Delsarte–Yudin and Cohn–Woo three-point bounds for 72 particles on the sphere S⁵ with the long-range repulsion −√r

N = 72 classical particles lie on the unit sphere in ℝ⁶, and r is the chord between two. The energy E sums −√r over all 2556 pairs, and E₀ is its minimum.

Bounds are rounded outwards (lower ones down, upper ones up). The percentages that pairs and triples leave or close come from the printed bounds, and shares of the slack are rounded so that they add up.

With t = x·y = 1 − r²/2, a pair has f(t) = −(2 − 2t)^(1/4). The zonal polynomials of S⁵ are P₁ = t, P₂ = (6t² − 1)/5, P₃ = (8t³ − 3t)/5, P₄ = (80t⁴ − 48t² + 3)/35, P₅ = (24t⁵ − 20t³ + 3t)/7, P₆ = (112t⁶ − 120t⁴ + 30t² − 1)/21, … By the addition theorem, each structure factor S_k = 1 + (1/36) Σ_pairs P_k(t) is a sum of squares. For h = Σ c_k P_k,
E = 2592 c₀ − 36 h(1) + Σ_pairs (f − h) + 36 Σ_(k≥1) c_k S_k,
so E₀ ≥ 2592 c₀ − 36 h(1) if h ≤ f and c₁, c₂, … ≥ 0.

Where should h touch f? The uniform moments are ⟨t^j⟩ = 0, 1/6, 0, 1/16, 0, 1/32, … If S₁ to S_m vanished, a particle's 71 partners would have Σ t^j = 72⟨t^j⟩ − 1 = −1, 11, −1, 7/2, −1, 5/4, … up to j = m. Rule m, the Gauss or Radau quadrature for these sums, puts w partners at each root t of a polynomial. As f's derivatives are nonnegative, its Hermite interpolant there is an h ≤ f. Each has c_k ≥ 0, and proves E₀ ≥ 36 Σ w f. The last column is the rule's own 1 + Σ w P_(m+1)(t), which no real configuration can make negative. All entries are calculated from the unrounded t and w.
m | polynomial | t (w) | f(t) | lower bound | S_(m+1)
1 | 71t + 1 | −0.014 (71) | −1.193 | −3050.3 | −13
2 | (t + 1)(7t − 1) | −1 (9.75), 1/7 (61.25) | −1.414, −1.144 | −3019.5 | −14
3 | 13t² + t − 2 | −0.433 (33.3), 0.356 (37.7) | −1.301, −1.065 | −3005.76 | −4.0
4 | (t + 1)(8t² − t − 1) | −1 (2.25), −0.297 (38.62), 0.422 (30.13) | −1.414, −1.269, −1.037 | −3003.757 | −3.2
5 | 24t³ + 8t² − 7t − 1 | −0.674 (11.17), −0.131 (36), 0.472 (23.83) | −1.353, −1.226, −1.014 | −3003.020 | 0.33
At m = 6 the rule needs w = −0.43 at t = −1. Rule 5 has S₇ = 3.6, S₈ = 1.8, S₉ = −1.0, S₁₀ = 0.76, S₁₁ = 1.6. Imposing S_k ≥ 0 up to k = 20 gives −3002.976.

For an explicit h of degree 5, round the nodes to −0.7, −0.7, −0.1, −0.1, 0.5, 0.5 (doubled where h is tangent). Calculated unrounded and shown to 6 decimals, f's divided differences are
order 0: −1.357906, −1.357906, −1.217883, −1.217883, −1, −1
order 1: 0.199692, 0.233371, 0.276792, 0.363139, 0.5
order 2: 0.056132, 0.072367, 0.143912, 0.228102
order 3: 0.027059, 0.059621, 0.140317
order 4: 0.027135, 0.067247
order 5: 0.033427
h = −1.357906 + 0.199692(t + 0.7) + 0.056132(t + 0.7)² + 0.027059(t + 0.7)²(t + 0.1) + 0.027135(t + 0.7)²(t + 0.1)² + 0.033427(t + 0.7)²(t + 0.1)²(t − 0.5)
= −1.18924 + 0.296655t + 0.108593t² + 0.069806t³ + 0.063904t⁴ + 0.033427t⁵
= −1.167147 + 0.3291 P₁ + 0.122446 P₂ + 0.061038 P₃ + 0.027958 P₄ + 0.009749 P₅.
Here f − h = (t + 0.7)²(t + 0.1)²(t − 0.5)² f⁽⁶⁾(ξ)/720 ≥ 0, h(1) = −0.616856 and E₀ ≥ −3003.04.

Could real particles follow rule 5? Call its shells A, B, C. The polynomials ℓ_a = Σ ℓ_ak P_k that are 1 on shell a and 0 on the others are 0.1684 − 0.5475 P₁ + 1.3383 P₂, 0.4626 − 0.6179 P₁ − 2.5444 P₂, 0.369 + 1.1654 P₁ + 1.2061 P₂. Sums of their products would be uniform averages, so a pair in shell c, at t, would carry 72 Σ ℓ_ak ℓ_bk P_k(t)/n_k − ℓ_a(1)δ_bc − ℓ_b(1)δ_ac triangles with the other sides a and b, where n_k = 1, 6, 20 counts harmonics. The table uses the unrounded t and ℓ, and takes each triangle on one of its sides.
ab on c | Gram determinant | count
AA on A | −0.977 | −0.074
AB on A | −0.045 | 1.336
AC on A | 0.297 | 8.904
BB on A | 0.488 | 20.37
BC on A | 0.389 | 14.299
CC on A | −0.2 | 0.625
BB on B | 0.944 | 16.024
BC on B | 0.759 | 12.663
CC on B | 0.479 | 6.73
CC on C | 0.542 | 12.366
The count is negative for AA on A. The count is positive, although a negative determinant forbids the triangle, for AB on A and CC on A.

For three distinct particles x, y, z let u = x·y, v = x·z, p = y·z − uv and q = (1 − u²)(1 − v²). The zonal polynomials of the azimuths about x become Q₀ = 1, Q₁ = p, Q₂ = (5p² − q)/4, Q₃ = (7p³ − 3pq)/4, Q₄ = (21p⁴ − 14p²q + q²)/8, Q₅ = (33p⁵ − 30p³q + 5pq²)/8, … Averaged over triples, M_k[i, j] = 70⟨u^i v^j Q_k⟩ + ⟨u^(i+j) (1 − u²)^k⟩ is positive semidefinite, by the same addition theorem, and the Gram determinant requires q ≥ p². A semidefinite program adds this up to total degree D, and interval arithmetic verifies its bound.
D | moments | nearest shells t (w) with w > 0.06, uncertified | lower bound | seconds
10 | 66 | −0.73 (6.6), −0.44 (10.5), −0.08 (31), 0.48 (22.8) | no gain | 0.7
12 | 101 | −0.73 (6.8), −0.43 (10.5), −0.16 (0.5), −0.08 (30.4), 0.48 (22.8) | no gain | 1.8
14 | 146 | …, −0.46 (2.9), −0.36 (8.9), −0.07 (28.9), 0.3 (0.4), 0.48 (22.5) | −3002.972 | 6.2
16 | 203 | …, −0.4 (9.1), −0.13 (20.3), −0.01 (10.8), 0.24 (1.1), 0.48 (22) | −3002.963 | 7.3
At D = 16 the partners aren't all resolved into sharp shells. Each t is a group's mean, and the rms spread about the means is 0.03.

The best of 743 numerical descents has, numerically, 36 kinds of site, with t from −0.879 to 0.634. Its verified energy gives −3002.963 ≤ E₀ ≤ −3002.846. Random positions average −2980.90, so the correlation energy (the amount that the upper bound saves) is 21.95. Pairs alone leave 0.59% of the correlation energy. Triples close 0% of that at D = 10, 0% at D = 12, 3.1% at D = 14 and 10.0% at D = 16, leaving 0.53%.

At D = 16 the gain over pairs (uncertified) falls to 92% without q ≥ p², 93% without M₀, 32% without M₁, 22% without M₂, 35% without M₃, 55% without M₄ and 56% without M₅. These tests don't cover the other constraints. S₁ to S₉ are 0, 0, 0, 0.00088, 0, 0.72, 3.0, 1.4, 0 in the relaxed optimum (where 0 means under 10⁻⁴) and 1.5×10⁻¹⁰, 3.0×10⁻⁵, 0.00043, 0.0032, 0.022, 1.2, 2.4, 1.1, 0.54 in the trial. On the trial, the certificate's slack comes from M₅ (31%), penalized triangles (27%), M₄ (19%), M₃ (9%), M₂ (7%) and smaller terms (7%). No pair's slack can exceed the gap, so interval bounds on it show that a ground state has every r ≥ 0.12.